The magnetization curve of the spin-1 Heisenberg cross-coupled ladder

Each cell n ∈ ℤ has spins aₙ and bₙ of length 1 (ħ = 1), and

H = H₀ − h Sᶻ_total, with H₀ = Σₙ [aₙ·aₙ₊₁ + bₙ·bₙ₊₁ + aₙ·bₙ + 0.5 (aₙ·bₙ₊₁ + bₙ·aₙ₊₁)].

Bound M, the ground state's Sᶻ per cell, for h ≥ 0.

Bounds on energies, M and h are rounded outwards (lower ones down, upper ones up). Widths come from the printed bounds.

Let e(h) be the ground-state energy per cell. At h = 4, the translates of

K = 0.5 a₁·a₂ + 0.5 a₂·a₃ + b₁·b₂ + 0.5 a₁·b₁ + 0.5 a₂·b₂ + 0.5 a₁·b₂ + 0.5 b₁·a₂ − 1.25 aᶻ₁ − 2.25 aᶻ₂ − 0.5 aᶻ₃ − 2 bᶻ₁ − 2 bᶻ₂

add up to H. The lowest sectors of K begin at −5.213 for total Sᶻ = 1 (45 states), −5.354 for 2 (30), −5.361 for 3 (15) and −5 for 4 (5). The lowest is a root of 16λ³ + 208λ² + 883λ + 1221. So e(4) ≥ −5.361.

Below, L ≤ e comes in the same way from clusters of up to six spins, with the best added operator that cancels between translates. These are separate certificates, which are not printed, and L(4) = −5.123 improves on the bound from K. A matrix-product state with ⟨H₀⟩ ≤ ε and magnetization m (both rounded safely) gives e ≤ U = ε − hm, rounded up. Reversing all spins shows that M ≥ 0 for h > 0. A ground state at h is a trial state at h′, so (h′ − h)M ≤ U(h) − L(h′), and the best h′ on each side gives the last column. A cluster certificate proves M = 2 for h > 6.001.

h | ε | m | U | L | proved M
0 | −2.8918 | 0 | −2.8918 | −3.051 | within ±0.25
0.5 | −2.8635 | 0.0772 | −2.9021 | −3.065 | 0 to 0.39
1 | −2.7607 | 0.2142 | −2.9749 | −3.135 | 0 to 0.55
1.5 | −2.5797 | 0.3587 | −3.1177 | −3.285 | 0.05 to 0.71
2 | −2.3162 | 0.5091 | −3.3344 | −3.524 | 0.19 to 0.85
2.5 | −1.9681 | 0.6638 | −3.6276 | −3.844 | 0.34 to 0.97
3 | −1.5307 | 0.8228 | −3.9991 | −4.179 | 0.47 to 1.13
3.5 | −0.9978 | 0.9867 | −4.4512 | −4.597 | 0.61 to 1.34
4 | −0.3644 | 1.1555 | −4.9864 | −5.123 | 0.80 to 1.46
4.5 | 0.3638 | 1.3269 | −5.6072 | −5.782 | 1.01 to 1.56
5 | 1.1815 | 1.499 | −6.3135 | −6.449 | 1.19 to 1.69
5.5 | 2.0991 | 1.6737 | −7.1062 | −7.167 | 1.32 to 1.79
6 | 4.00001 | 2 | −7.99999 | −8.00001 | 1.66 to 2
6.5 | 4 | 2 | −9 | −9 | 2

The trial magnetization rises at every step of this grid until it saturates.

At h = 3, the rows 1.5 and 4 give (−3.285 + 3.9991)/1.5 ≤ M ≤ (−3.9991 + 5.123)/1. That interval depends on the cluster (a run of sites in the order a₁, b₁, a₂, …) as follows. The row a₁…a₃ beats the −5.361 of K on the same cluster, because K has only simple weights and no other added operator.

best of up to three clusters of each length, by the sum of both L | L(1.5) | L(4) | M(3) | width, as a part of saturation | time
a₁…b₂ | −4.00001 | −5.50001 | 0 to 1.51 | 76% | 0.1 s
a₁…a₃ | −3.688 | −5.334 | 0.20 to 1.34 | 57% | 0.5 s
first table (up to 6 spins) | −3.285 | −5.123 | 0.47 to 1.13 | 33% | 3 s

The rounded table can't prove an exactly flat plateau, but it limits how wide one can be. A state of magnetization M has ⟨H₀⟩ ≥ L + hM for every row of the first table. To be a ground state it must lie at or below every trial energy, which is possible only between the fields listed here for chosen values of M.

M | ⟨H₀⟩ ≥ | lowest h | highest h
0 | −3.051 | 0 | (−2.5797 + 3.051)/0.3587 ≤ 1.32
1 | −1.097 | (−1.097 + 1.9681)/(1 − 0.6638) ≥ 2.59 | (0.3638 + 1.097)/(1.3269 − 1) ≤ 4.47